Heat-bath dynamics of the paths of a 3-state Markov chain

A doubly infinite sequence of the letters a, b, c is a stationary Markov chain, whose transition matrix is [[1,3,1], [2,0,3], [2,2,1]]/5. At rate 1 each site is redrawn given all the others. Bound the generator's gap Δ in equilibrium.

All bounds are rounded outwards (lower ones down, upper ones up). The percentage width comes from the printed bounds, as does the percentage after “at least”, which is rounded down.

Minus the generator is H = Σhᵢ, with projectors hᵢ = 1 − (conditional average over site i). In each context, with a dot for that site, the odds of a:b:c are
1:6:2 in a·a
3:0:2 in a·b
1:9:1 in a·c
1:0:3 in b·a
1:0:1 in b·b
2:0:3 in b·c
1:2:1 in c·a
3:0:1 in c·b
2:6:1 in c·c
The moves connect all fillings of 2 or more sites, so only constants are invariant.

Path coupling gives Δ ≥ κ if a one-site difference between two copies always heals faster, by κ, than it spreads. The same update rule extends to forbidden configurations, so the copies may pass through those. The difference heals at rate 1, and spreads at the total variation by which it shifts a neighbour's law. When the site beyond is a, b, c, that is:
difference | left | right | worst total
a/b | 2/3, 1/4, 1/2 | 2/3, 1/10, 9/11 | 49/33
a/c | 5/33, 3/20, 1/6 | 1/6, 3/20, 5/33 | 1/3
b/c | 9/11, 1/10, 2/3 | 1/2, 1/4, 2/3 | 49/33
So κ = 1 − 49/33 = −16/33, which fails.

On 2 free sites (in parentheses) between fixed ones, the slowest blocks of H are
a(aa,ab,ac,ba,bc,ca,cb,cc)a (and 1 more with this spectrum): [[3520,−1320,−440,−1320,0,−440,0,0], [−220,1452,−440,0,0,0,−792,0], [−220,−1320,3340,0,−1620,0,0,−180], [−220,0,0,2145,−1485,−440,0,0], [0,0,−180,−495,855,0,0,−180], [−220,0,0,−1320,0,3025,−990,−495], [0,−1188,0,0,0,−495,2178,−495], [0,0,−180,0,−1620,−495,−990,3285]]/1980, characteristic polynomial x(x − 2)³(17820x⁴ − 71280x³ + 98168x² − 53776x + 9143), eigenvalues 0, 0.305, 0.907, 1.09, 1.69, …
a(aa,ab,ac,ba,bc,ca,cb,cc)c: [[890,−405,−45,−330,0,−110,0,0], [−45,288,−45,0,0,0,−198,0], [−45,−405,900,0,−405,0,0,−45], [−55,0,0,462,−297,−110,0,0], [0,0,−45,−198,288,0,0,−45], [−55,0,0,−330,0,770,−330,−55], [0,−297,0,0,0,−110,462,−55], [0,0,−45,0,−405,−110,−330,890]]/495, characteristic polynomial x(x − 2)³(99x² − 130x + 25)(99x² − 266x + 161), eigenvalues 0, (65 − 5√70)/99, (133 − 5√70)/99, (65 + 5√70)/99, (133 + 5√70)/99, …

A short certificate, checked exactly, is M = 0.24{h₁,h₂} + 0.53{h₂,h₃} + 0.23{h₃,h₄} + 0.5{h₁,h₃} + 0.5{h₂,h₄} + {h₁,h₄} + ΣᵢΣ_P aᵢ(P) Pᵢ ≥ 0, where h = ΣP, with one projector P for each context:
context | a₁, a₂, a₃, a₄ | 1 − Σa
a·a | 0.06, 0.35, 0.4, 0.11 | 0.08
a·b | 0.3, 0.6, 0, 0.02 | 0.08
a·c | 0.15, 0.33, 0.33, 0.11 | 0.08
b·a | 0, 0.05, 0.4, 0.47 | 0.08
b·b | 0.2, 0.2, 0.2, 0.32 | 0.08
b·c | 0, 0, 0.6, 0.32 | 0.08
c·a | 0.1, 0.4, 0.37, 0.05 | 0.08
c·b | 0.4, 0.4, 0.05, 0.07 | 0.08
c·c | 0.1, 0.4, 0.35, 0.07 | 0.08
The anticommutators have total weight 1 at each distance up to 3, as in H², and farther terms commute and have products ≥ 0. So the translates of M add up to at most H² − 0.08H, and Δ ≥ 0.08.

The transfer matrix on a, b, c is [[1,3,1], [2,0,3], [2,2,1]]/5. From (5x + 2)(5x + 1)(x − 1) = 0 its top eigenvalue is 1, with eigenvector (1, 1, 1). So P(aa) = 1/15, P(ab) = 1/5, P(ac) = 1/15, P(ba) = 2/15, P(bc) = 1/5, P(ca) = 2/15, P(cb) = 2/15, P(cc) = 1/15.

Upper bounds. A test function Σₓe^(ikx)uₓ gives Δ ≤ f/S, its Dirichlet form over its variance, per site. Below, [w] is 1 where the string w occurs and 0 elsewhere. For u = [b] at k = π, f sums probability × rate × |change|² over one direction of each move that contributes: a(b→a)a 2/25 × 1/9 × 1; a(b→a)c 3/25 × 1/11 × 1; a(c→b)a 2/75 × 2/3 × 1; a(c→b)c 1/75 × 9/11 × 1; c(b→a)a 4/75 × 1/4 × 1; c(b→a)c 2/25 × 2/9 × 1; c(c→b)a 2/75 × 1/2 × 1; c(c→b)c 1/75 × 2/3 × 1. S is the Fourier sum of the covariances at all distances. The best few distinct bounds from each length of string, with k the best multiple of π/2 or π/3 for each u:
u | mean | covariance at distance 0, 1, … | k | S | f | Δ ≤
[a] | 1/3 | 2/9, −2/45, 2/225 | π | 1/3 | 0.177 | 0.531
[b] | 1/3 | 2/9, −1/9, 11/225 | π | 11/18 | 28/275 | 0.167
[a] − [b] | 0 | 2/3, −4/15, 8/75 | π | 14/9 | 0.380 | 0.245
[a] − [c] | 0 | 2/3, −1/15, −1/75 | 2π/3 | 103/133 | 2042/3375 | 0.782
[ab] | 1/5 | 4/25, −1/25, 1/125 | π | 13/50 | 1027/8250 | 79/165
[ba] | 2/15 | 26/225, −4/225, 16/1125 | π | 46/225 | 97/750 | 291/460
[bab] | 2/25 | 46/625, −4/625, 8/625 | π | 84/625 | 2149/20625 | 307/396
[bca] | 2/25 | 46/625, −4/625, −4/625 | 2π/3 | 0.09708 | 0.08011 | 0.826
Optimizing u on 2, 3, 4, 5, 6 sites (5, 14, 38, 104, 284 parameters, 0.7 s) gives Δ ≤ 0.164, 0.1412, 0.1409, 0.1408, 0.1408 at k = π.

Lower bounds. Let εₘ be the least nonzero level of m consecutive terms with the worst fixed boundary. Terms more than 1 apart commute, so their products are ≥ 0, and ‖h‖ ≤ 1. Squaring the block and adding its translates, as Knabe did, then gives Δ ≥ (mεₘ − 1)/(m − 1), which no length below makes positive. Gosset and Mozgunov's weights j(m + 1 − j) on the terms give (35/32)(ε₅ − 1/7) at m = 5. More flexibly, a semidefinite program makes Σᵢⱼhᵢhⱼ/(m − |i − j|) − γΣhᵢ/m + Y⊗1 − 1⊗Y ≥ 0 on the block, where Y acts on the excited states of m − 1 terms, within each class of strings that they connect. Over all translates Y cancels and only distant products are missing, so H² ≥ γH and Δ ≥ γ.
m | largest matrix | εₘ ≥ | that boundary | Gosset–Mozgunov | unknowns in Y | γ | seconds
2 | 8 | 0.2340 | a…c | none | 17 | fails (≈ −0.37) | 0.03
3 | 22 | 0.2154 | a…a | none | 178 | 0.0699 | 0.09
4 | 60 | 0.1982 | a…c | none | 1470 | 0.1368 | 1
5 | 164 | 0.1797 | c…a | 0.0402 | – | not run | 0.06

What mattered at m = 4. Each version of that inequality is limited by a worst block state (uncertified), whose products at distance 0, 1, … add up to about the best γ, in units of its energy. With Y = 0 it has 19, 31, 31, 19% of its energy on successive terms, whereas Y forces equal shares.
version | % of its energy in the leading contexts | products by distance | γ
Y = 0 | a·c: 34, a·a: 24, c·c: 24, c·a: 15, the rest: 3 | 1.000, −1.119, 0.085, 0.001 | none
no products beyond distance 1 | a·c: 30, a·a: 25, c·c: 25, c·a: 18, the rest: 2 | 1.000, −1.121 | none
full | a·c: 28, a·a: 26, c·c: 26, c·a: 19, the rest: 1 | 1.000, −0.973, 0.109, 0.001 | 0.1368

So 0.1368 ≤ Δ ≤ 0.1408, a width of 2.8% of the upper bound. The level ε₅ exceeds Δ by at least 27%.